Two-electron density-matrix bounds for HPSe with P–Se at 3 Å, (12e, 9o)

The model geometry is Cs, with these bond lengths in Å: P–Se 2.07; P–H 1.45. Angle: H–P–Se 101°. From there P–Se is set to 3 Å, the pieces moving rigidly. H is the Coulomb Hamiltonian of 12 electrons in the 9 natural orbitals of a ¹A′ CASSCF/cc-pVDZ solution, with 19 inner orbitals (14 a′, 5 a″) kept full. This finite model is defined by its integrals in double precision, and its lower bounds say nothing about the continuum.

Orbitals (Cs labels; main atomic weights):
1 (a′): on Se; Se 4p 85%, Se 4s 12%
2 (a′): on Se; Se 4s 84%, Se 4p 14%
3 (a′): P 3s
4 (a′): σ(P–H); P 3p 53%, H 1s 45%
5 (a′): σ(P–Se); Se 4p 54%, P 3p 46%
6 (a″): π(P–Se); Se 4p 52%, P 3p 48%
7 (a″): π*(P–Se); P 3p 52%, Se 4p 48%
8 (a′): σ*(P–Se); P 3p 53%, Se 4p 45%
9 (a′): σ*(P–H); H 1s 47%, P 3p 43%

The determinant Φ with occupations |222222000⟩ lies at −2740.9491 hartree. E is H's lowest singlet eigenvalue, in millihartree (mEh) from there, and −E will be called the correlation energy. How closely does each positivity condition bound E, and what does it forbid?

Energy bounds are rounded outwards (lower ones down, upper ones up). The gaps and percentages that follow come from the printed numbers, and are rounded down where marked ≥.

⟨H⟩ is linear in the one- and two-electron density matrices (the moments), so its minimum under conditions that every state obeys is a lower bound, here certified in interval arithmetic. The minimizing moments are called the optimum. With annihilators a, occupations n = a†a and their total N, ⟨B†B⟩ ≥ 0 for any linear combination B of monomials aa (D), a†a† (Q) or a†a (G). For aaa (T1) or a†aa (T2), the three-electron terms cancel in ⟨B†B + BB†⟩ ≥ 0. The moments are spin-invariant, and obey the sum rules ⟨X(N − 12)⟩ = ⟨XS_z⟩ = 0 for X = 1 or a†a. So the 12 electrons form 21 singlet and 45 triplet pairs, and the 6 holes 6 and 9. The 990 distinct moments fill blocks of these sizes.
operators | A′ | A″
D, Q, spin 0 | 31 | 14
D, Q, spin 1 | 22 | 14
G, spin 0 | 53 | 28
G, spin 1 | 53 | 28
T1, spin 1/2 | 140 | 100
T1, spin 3/2 | 42 | 42
T2, spin 1/2 | 427 | 302
T2, spin 3/2 | 182 | 142

H couples Φ by V = 131 mEh to a function with occupations |222220200⟩ that lies Δ = 83 above it, so those two alone reach about Δ/2 − √(V² + Δ²/4) = −96. Full CI (1,316 ¹A′ functions) gives a state Ψ with the leading weights |222222000⟩ 0.584, |222220200⟩ 0.232, |222211110⟩ 0.070, |222202020⟩ 0.052, |222200220⟩ 0.039, |222022002⟩ 0.0079 and occupations 1.999, 1.999, 1.991, 1.972, 1.740, 1.373, 0.629, 0.264, 0.034. With such a weight, Φ may lie well above the Hartree–Fock determinant, which would make relative gaps look smaller. Another singlet lies only about 8.9 mEh higher, so an optimum may resemble a mixture of states more than Ψ. Ψ proves E ≤ −171.208 and is numerically exact, so a lower bound's gap to that is its own slack. Among cheaper upper bounds, CISD (106 functions) gives −142, CISDT (396 functions) gives −143 and CISDTQ (891 functions) gives −170.16.

In the ladder, Pauli caps each spin orbital at one electron. An eigenvalue is the least value of a condition's mean square over B with coefficients of norm 1, and the last column has those below −10⁻⁵ of the next two conditions, at each optimum.
conditions | E ≥ | gap | gap over −E | seconds | eigenvalues
D | −11177 | 11005.792 | 6428% | 0.5 | Q −5.0, G −30
D+Pauli | −7242 | 7070.792 | 4130% | 0.4 | Q −1.0, G −9.3
DQ | −748 | 576.792 | 337% | 0.5 | G −1.5, T1 −0.45
DG | −256.4 | 85.192 | 50% | 0.6 | Q −0.40, T1 −0.39
DQG | −183.59 | 12.382 | 7.2% | 0.8 | T1 −0.026, T2 −0.040
DQG+T1 | −178.66 | 7.452 | 4.4% | 1.5 | T2 −0.012
DQG+T2 | −172.238 | 1.030 | 0.60% | 14 | T1 −0.00004
DQG+T1+T2 | −172.238 | 1.030 | 0.60% | 14 | –

D alone lets orbital 2 [on Se] hold 4.76 electrons, and Pauli closes 36% of the D gap.

The D+Pauli optimum violates Q, for example on orbital 4 [σ(P–H)]. For B = a†₄↑a†₄↓, B†B = (1−n₄↑)(1−n₄↓) = 1 − n₄↑ − n₄↓ + n₄↑n₄↓ has the mean 0.013 in Ψ, but −0.989 in that optimum. In all, Q closes 92% of the D+Pauli gap. Imposing this inequality alone gives E ≥ −7062, or 2.8% of the gain from Q.

The DQ optimum violates G, for example on orbitals 5 [σ(P–Se)], 8 [σ*(P–Se)] and 9 [σ*(P–H)]. Take B₁ = a†₅↑a₉↓ and B₂ = a†₈↑a₉↓.
rounded mean of | Ψ | DQ
B₁†B₁ = (1−n₅↑)n₉↓ = n₉↓ − n₅↑n₉↓ | 0.003 | 0.017
B₂†B₂ = (1−n₈↑)n₉↓ = n₉↓ − n₈↑n₉↓ | 0.014 | −0.070
B₁†B₂ = −n₉↓a†₈↑a₅↑ | 0.000 | 0.282
The last column's −0.070 for B₂ is already impossible, and the cross term makes it worse. For B = B₁ − B₂, ⟨B†B⟩ = 0.017 − 0.070 − 2×0.282 = −0.617, against 0.017 in Ψ. In all, G closes 98% of the DQ gap. Imposing this 2×2 block alone gives E ≥ −746, or 0.4% of the gain from G. All of G on these 3 orbitals gives E ≥ −743, or 0.9% of that gain.

The DG optimum violates Q, for example on orbital 1 [on Se]. For B = a†₁↑a†₁↓, B†B = (1−n₁↑)(1−n₁↓) = 1 − n₁↑ − n₁↓ + n₁↑n₁↓ has the rounded mean 0.000 in Ψ, but −0.095 in that optimum. In all, Q closes 85% of the DG gap. Imposing this inequality alone gives E ≥ −252.5, or 5.4% of the gain from Q.

The DQG optimum violates T1, for example on orbitals 5 [σ(P–Se)], 6 [π(P–Se)], 7 [π*(P–Se)] and 8 [σ*(P–Se)]. Take B₁ = a₈↓a₈↑a₆↑ and B₂ = a₈↑a₇↓a₅↑ (braces are anticommutators).
rounded mean of | Ψ | DQG
{B₁†, B₁} = n₆↑n₈↑n₈↓ + (1−n₆↑)(1−n₈↑)(1−n₈↓) = 1 − n₆↑ − n₈↑ − n₈↓ + n₆↑n₈↑ + n₆↑n₈↓ + n₈↑n₈↓ | 0.291 | 0.308
{B₂†, B₂} = n₅↑n₇↓n₈↑ + (1−n₅↑)(1−n₇↓)(1−n₈↑) | 0.043 | 0.014
{B₁†, B₂} = −[n₈↑ + (1−n₈↑)]a†₆↑a†₈↓a₇↓a₅↑ = −a†₆↑a†₈↓a₇↓a₅↑ | −0.104 | −0.088
In the last column the cross term's size exceeds the Cauchy–Schwarz limit √(0.308×0.014) = 0.066. For B = B₁ + 3B₂, ⟨B†B + BB†⟩ = 0.308 + 9×0.014 − 6×0.088 = −0.094, against 0.054 in Ψ. In all, T1 closes 40% of the DQG gap. Imposing this 2×2 block alone gives E ≥ −183.48, or 2.2% of the gain from T1. All of T1 on these 4 orbitals gives E ≥ −183.21, or 7.7% of that gain.

The DQG optimum violates T2, for example on orbitals 5 [σ(P–Se)], 6 [π(P–Se)], 7 [π*(P–Se)] and 8 [σ*(P–Se)]. Take B₁ = a†₇↓a₈↑a₆↑ and B₂ = a†₈↓a₈↑a₅↑.
rounded mean of | Ψ | DQG
{B₁†, B₁} = n₆↑(1−n₇↓)n₈↑ + (1−n₆↑)n₇↓(1−n₈↑) = n₇↓ − n₆↑n₇↓ + n₆↑n₈↑ − n₇↓n₈↑ | 0.291 | 0.310
{B₂†, B₂} = n₅↑n₈↑(1−n₈↓) + (1−n₅↑)(1−n₈↑)n₈↓ | 0.043 | 0.013
{B₁†, B₂} = −[n₈↑ + (1−n₈↑)]a†₆↑a†₈↓a₇↓a₅↑ = −a†₆↑a†₈↓a₇↓a₅↑ | −0.104 | −0.088
In the last column the cross term's size exceeds the Cauchy–Schwarz limit √(0.310×0.013) = 0.063. For B = B₁ + 3B₂, ⟨B†B + BB†⟩ = 0.310 + 9×0.013 − 6×0.088 = −0.101, against 0.054 in Ψ. In all, T2 closes 92% of the DQG gap. Imposing this 2×2 block alone gives E ≥ −183.41, or 1.6% of the gain from T2. All of T2 on these 4 orbitals gives E ≥ −182.64, or 8.4% of that gain.

The DQG+T1 optimum violates T2, for example on orbitals 7 [π*(P–Se)], 8 [σ*(P–Se)] and 9 [σ*(P–H)]. Take B₁ = a†₉↓a₉↑a₇↑ and B₂ = a†₈↓a₈↑a₇↑.
rounded mean of | Ψ | DQG+T1
{B₁†, B₁} = n₇↑n₉↑(1−n₉↓) + (1−n₇↑)(1−n₉↑)n₉↓ = n₉↓ + n₇↑n₉↑ − n₇↑n₉↓ − n₉↑n₉↓ | 0.0017 | 0.0009
{B₂†, B₂} = n₇↑n₈↑(1−n₈↓) + (1−n₇↑)(1−n₈↑)n₈↓ | 0.0030 | −0.0004
{B₁†, B₂} = [n₇↑ + (1−n₇↑)]a†₈↓a†₉↑a₉↓a₈↑ = a†₈↓a†₉↑a₉↓a₈↑ | −0.0011 | −0.0016
The last column's −0.0004 for B₂ is already impossible, and the cross term makes it worse. For B = B₁ + B₂, ⟨B†B + BB†⟩ = 0.0009 − 0.0004 − 2×0.0016 = −0.0027, against 0.0025 in Ψ. In all, T2 closes 86% of the DQG+T1 gap. Imposing this 2×2 block alone gives E ≥ −178.60, or 0.9% of the gain from T2. All of T2 on these 3 orbitals gives E ≥ −178.60, or 0.9% of that gain.

The optima's moments, here and above, are uncertified. In this selection, n with no arrow counts both spins, and S is an orbital's spin.
rounded mean of | Ψ | DQG+T1+T2 | DQG+T1 | DQG | DQ
n₁ | 1.999 | 1.993 | 1.963 | 1.936 | 1.307
n₂ | 1.999 | 1.998 | 1.991 | 1.987 | 1.880
n₃ | 1.991 | 1.990 | 1.982 | 1.976 | 1.874
n₄ | 1.972 | 1.971 | 1.966 | 1.959 | 1.492
n₅ | 1.740 | 1.736 | 1.750 | 1.754 | 1.408
n₆ | 1.373 | 1.399 | 1.445 | 1.440 | 1.310
n₇ | 0.629 | 0.611 | 0.603 | 0.651 | 1.176
n₈ | 0.264 | 0.269 | 0.262 | 0.257 | 0.971
n₉ | 0.034 | 0.034 | 0.038 | 0.040 | 0.583
a†₇↑a†₇↓a₆↓a₆↑ | −0.421 | −0.411 | −0.391 | −0.391 | −0.310
a†₈↑a†₈↓a₅↓a₅↑ | −0.275 | −0.273 | −0.270 | −0.284 | −0.182
a†₉↑a†₉↓a₄↓a₄↑ | −0.114 | −0.114 | −0.116 | −0.128 | −0.068
S₇·S₈ | −0.051 | −0.053 | −0.052 | −0.033 | 0.091
S₅·S₆ | −0.051 | −0.053 | −0.053 | −0.038 | 0.072

So −172.238 ≤ E ≤ −171.208. CISD provably holds at least 142/183.59 ≥ 77.3% of the correlation energy by DQG, and 142/172.238 ≥ 82.4% by DQG+T1+T2.